Frustrating spins 3/2 and 2 on a ring of 5 with one edge capped

Sites 1, 2, 4 have spin s = 3/2; sites 3, 5, 6 have spin s = 2. H = Σ J Sᵢ·Sⱼ over 7 bonds:
J = 3 on 1–6, 2–6
J = 1 on 1–5, 2–3, 3–4, 4–5
J = x on 1–2
As x rises from 0, bound the first point x* at which the ground state's total spin changes.

Bounds are rounded outwards (lower ones down, upper ones up), and the intercepts and slopes of the states' lines are rounded up. Percentages come from the printed bounds.

Write H = A + xB. For x ≤ 0, Lieb–Mattis applies to the sublattices {1,2,4} and {3,5,6}, of spins 3×3/2 = 9/2 and 3×2 = 6, so S = 3/2. Let E be the lowest energy with S = 3/2, and F that of the other 10 sectors. Certified diagonalization (<0.1 s) gives, at x = 0:
S | multiplets | energy ≥ | slope ⟨B⟩ ≤
1/2 | 86 | −34.750 | 2.126
3/2 | 151 | −37.286 | 2.184
5/2 | 183 | −35.018 | 2.193
7/2 | 180 | −31.824 | 2.203
9/2 | 150 | −27.685 | 2.214
The 6 sectors left out have energy ≥ −22.576.

Split B into solvable pieces:
  S₁·S₂ ≥ −(3/2)×(3/2 + 1) = −3.75
So B ≥ −3.75. By Weyl, F ≥ −35.018 − 3.75x while E's state at x = 0 gives E ≤ −37.285 + 2.184x, so x* ≥ 2.267/5.934 ≥ 0.382.

E and F are concave, so they lie above their chords and below their states' lines ⟨A⟩ + x⟨B⟩. The spin holds while one of E's lines is under F's chords, and has changed once one of F's lines is under E's chords. A coarse scan first finds the spin changed at x = 5, so start there.
x = 5: E ≥ −32.058 with line −24.232 − 1.564x, and F ≥ −33.117 (S = 5/2) with line −25.06 − 1.611x.
  −37.285 + 2.184x minus F's chord is −2.267 at 0 and 6.752 at 5, so x* ≥ 5×2.267/9.019 ≥ 1.25.
  −25.06 − 1.611x minus E's chord is 12.226 at 0 and −1.057 at 5, so x* ≤ 5×12.226/13.283 ≤ 4.61.
x = 3: E ≥ −31.349 with line −35.193 + 1.282x, and F ≥ −30.692 (S = 5/2) with line −27.798 − 0.964x.
  [0, 3] is safe: at worst, where two of E's lines meet at 2.092/0.902, −32.219 < −31.674.
  −35.193 + 1.282x minus F's chord is −0.655 at 3 and 4.334 at 5, so x* ≥ 3 + 2×0.655/4.989 ≥ 3.26.
  −27.798 − 0.964x minus E's chord is 0.659 at 3 and −0.56 at 5, so x* ≤ 3 + 2×0.659/1.219 ≤ 4.09.
x = 3.5: E ≥ −30.913 with line −32.319 + 0.402x, and F ≥ −31.194 (S = 5/2) with line −27.523 − 1.048x.
  −32.319 + 0.402x minus F's chord is −0.421 at 3 and 0.282 at 3.5, so x* ≥ 3 + 0.5×0.421/0.703 ≥ 3.299.
  −27.523 − 1.048x minus E's chord is 0.682 at 3 and −0.278 at 3.5, so x* ≤ 3 + 0.5×0.682/0.96 ≤ 3.356.
x = 3.33: E ≥ −31.01 with line −33.468 + 0.739x, and F ≥ −31.019 (S = 5/2) with line −27.633 − 1.016x.
  −33.468 + 0.739x minus F's chord is −0.559 at 3 and 0.01187 at 3.33, so x* ≥ 3 + 0.33×0.559/0.57087 ≥ 3.3231.
  −27.633 − 1.016x minus E's chord is 0.668 at 3 and −0.00628 at 3.33, so x* ≤ 3 + 0.33×0.668/0.67428 ≤ 3.3270.

So 3.3231 ≤ x* ≤ 3.3270. The width is 0.12% of the lower end, and Weyl's bound reached 11% of that end. To first order in x, S = 1/2 would cross at (−34.75 + 37.286)/(2.184 − 2.126) ≈ 43.7. Classical spins start to cant near 2.33. Further diagonalization finds a ground state with S = 5/2 at x = 3.34 and 5; S = 7/2 at x = 10.